A sum of squares for two coupled anharmonic coordinates

(a) A particle in two dimensions has H = −∇² + V with V = x⁴/2 − x³y/4 + y⁴/4 + x² (ħ²/2m = 1). E₀ is its lowest energy. Enclose E₀ between a sum of squares and a Gaussian.
(b) As in (a), with V = x⁴/2 − x³y/2 + y⁴/4 + x².

Bounds are rounded outwards (lower ones down, upper ones up). Gaps and percentages come from the rounded numbers as printed.

(a) For any real vector field W, H = ΣAᵢ†Aᵢ + U with Aᵢ = ∂ᵢ + Wᵢ and U = V + div W − |W|². So E₀ ≥ min U.

W = (2x/3, 2y/3) has div W = 4/3 and |W|² = 4x²/9 + 4y²/9, so
  U = x⁴/2 − x³y/4 + y⁴/4 + 5x²/9 − 4y²/9 + 4/3
    = (1/2)(x² − xy/4 − y²/2 + 5/9)² + (1/8)(−xy/2 + y² − 2/3)² + (7/16)(xy + 4/63)² + 212/189
and E₀ ≥ 212/189 > 1.121.

W = (6x/5, 3y/5) has div W = 9/5 and |W|² = 36x²/25 + 9y²/25, so
  U = x⁴/2 − x³y/4 + y⁴/4 − 11x²/25 − 9y²/25 + 9/5
    = (1/2)(x² − xy/4 − y²/12 − 71/150)² + (71/288)(−3xy/71 + y² − 1558/1775)² + (11/213)(xy − 1)² + (1/30)(x − y/2)² + y²/40 + 904/625
and E₀ ≥ 904/625 > 1.446.

Upper bound. Let ψ² be Gaussian with covariance C = [[α, κ], [κ, β]] and mean 0, so that its kinetic energy is tr C⁻¹/4. Here ⟨V⟩ = 3α²/2 − 3ακ/4 + 3β²/4 + α. With α = 2/5, β = 3/5 and κ = 0, E₀ ≤ (5/8 + 5/12) + (6/25 + 27/100 + 2/5) = 1171/600 < 1.952.

So 1.446 ≤ E₀ ≤ 1.952, a gap of 27% of the zero-point energy. Numerically (uncertified) E₀ ≈ 1.9064. On the same scale the lower bounds 1.121 and 1.446 miss it by 41% and 24%, and the upper by 2.4%.

(b) W = (2x/3, 2y/3) has div W = 4/3 and |W|² = 4x²/9 + 4y²/9, so
  U = x⁴/2 − x³y/2 + y⁴/4 + 5x²/9 − 4y²/9 + 4/3
    = (1/2)(x² − xy/2 − y²/2 + 5/9)² + (1/8)(−xy + y² − 2/3)² + (1/4)(xy + 2/9)² + 10/9
and E₀ ≥ 10/9 > 1.11.

W = (x, y/2) has div W = 3/2 and |W|² = x² + y²/4, so
  U = x⁴/2 − x³y/2 + y⁴/4 − y²/4 + 3/2
    = (1/2)(x² − xy/2 − y²/3)² + (7/36)(−3xy/7 + y² − 9/14)² + (29/168)(xy − 9/29)² + 651/464
and E₀ ≥ 651/464 > 1.40.

W = (9x/8 − y/16, 5y/8 − x/16) has div W = 7/4 and |W|² = 325x²/256 − 7xy/32 + 101y²/256, so
  U = x⁴/2 − x³y/2 + y⁴/4 − 69x²/256 + 7xy/32 − 101y²/256 + 7/4
    = (1/2)(x² − xy/2 − y²/6 − 69/256)² + (17/72)(−3xy/17 + y² − 2025/2176)² + (7/204)(xy + 3/32)² + 98887/65536
and E₀ ≥ 98887/65536 > 1.50.

Upper bound. Here ⟨V⟩ = 3α²/2 − 3ακ/2 + 3β²/4 + α. With α = 1/3, β = 1/2 and κ = 0, E₀ ≤ (3/4 + 1/2) + (1/6 + 3/16 + 1/3) = 31/16 < 1.94.

So 1.50 ≤ E₀ ≤ 1.94, a gap of 23% of the zero-point energy. Numerically (uncertified) E₀ ≈ 1.896. On the same scale the lower bounds 1.11, 1.40 and 1.50 miss it by 41%, 26% and 21%, and the upper by 2.3%.